Onsager's bound for 72 ions in a round harmonic trap

72 classical point ions move in three dimensions: 6 of kind A (charge q = 3, stiffness s = 1), 50 of kind B (charge q = 3, stiffness s = 3), 4 of kind C (charge q = 1, stiffness s = 4) and 12 of kind D (charge q = 1, stiffness s = 6). A pair at distance r has the energy qq′/r, and the trap gives each particle qsρ²/2, where ρ is its distance from the centre. Enclose the lowest energy E₀.

Bounds are rounded outwards (lower ones down, upper ones up). Percentage gaps come from the printed bounds.

Onsager's idea is to smear each charge over a ball of radius a. By Newton's theorem that can only lower the repulsions, and it adds the self-energy 3q²/(5a). The result is a charged fluid, whose energy is convex in its density, so it can't lie below the fluid's equilibrium.

The fluid. A layer that encloses the charge y balances at ρ³ = y/s, and adds (3/2)(sy²)^(1/3) per unit charge, whose integral is 0.9(sy⁵)^(1/3). Stiffer kinds lie inside, with empty gaps between them.
kind | y | ρ | energy
D | 0 to 12 | 0 to 1.26 | 102.86
C | 12 to 16 | 1.442 to 1.587 | 55.28
B | 16 to 166 | 1.747 to 3.811 | 6376.36
A | 166 to 184 | 5.496 to 5.688 | 844.66
The total is 7379.16.

Smearing also raises a particle's trap energy by (3/10)qsa². The two costs are least at a³ = q/s, when the ball has the fluid's density, and then total 0.9q²/a. The table uses the unrounded a.
kind | a | cost each | cost in all
A | 1.4422 | 5.61623 | 33.70
B | 1 | 8.1 | 405.00
C | 0.63 | 1.42866 | 5.71
D | 0.5503 | 1.63541 | 19.62
Subtracting 464.03 gives E₀ ≥ 6915.1.

The best of 300 numerical descents gives 6915.1 ≤ E₀ ≤ 6948.4. Its particles lie at these ρ:
kind | fluid | crystal | 2a | median distance to the nearest particle of any kind
A | 5.50–5.69 | 6 at 5.52 | 2.88 | 2.78
B | 1.75–3.81 | 6 at 1.96–1.99, 44 at 2.74–3.24 | 2.00 | 1.58
C | 1.44–1.59 | 4 at 1.54–1.58 | 1.26 | 1.04
D | 0.00–1.26 | 1 at 0.05, 11 at 0.87–0.97 | 1.10 | 0.93

Overlapping balls account for 4.0% of the gap (uncertified, from unrounded values): 148 BB pairs within 2.00, the closest at 1.55 (3.9%); 8 BC pairs within 1.63, the closest at 1.55 (under 0.1%); 22 BD pairs within 1.55, the closest at 1.39 (under 0.1%); 14 CD pairs within 1.18, the closest at 1.03 (under 0.1%) and 28 DD pairs within 1.10, the closest at 0.90 (0.1%). The rest is the smeared crystal's energy above the fluid's. Relative to the correlation energy, 430.8, by which the crystal undercuts the 7379.16 of the fluid, the gap is 7.7%. Other shapes, each at its best size, do no better:
smearing | lower bound | gap
hollow spheres | 6891.9 | 13%
Gaussian clouds | 6899.3 | 11%
balls of one radius, 0.978 | 6900.6 | 11%

By the virial theorem the trap holds a third of E₀, so in any ground state its energy is between 2305.0 and 2316.2.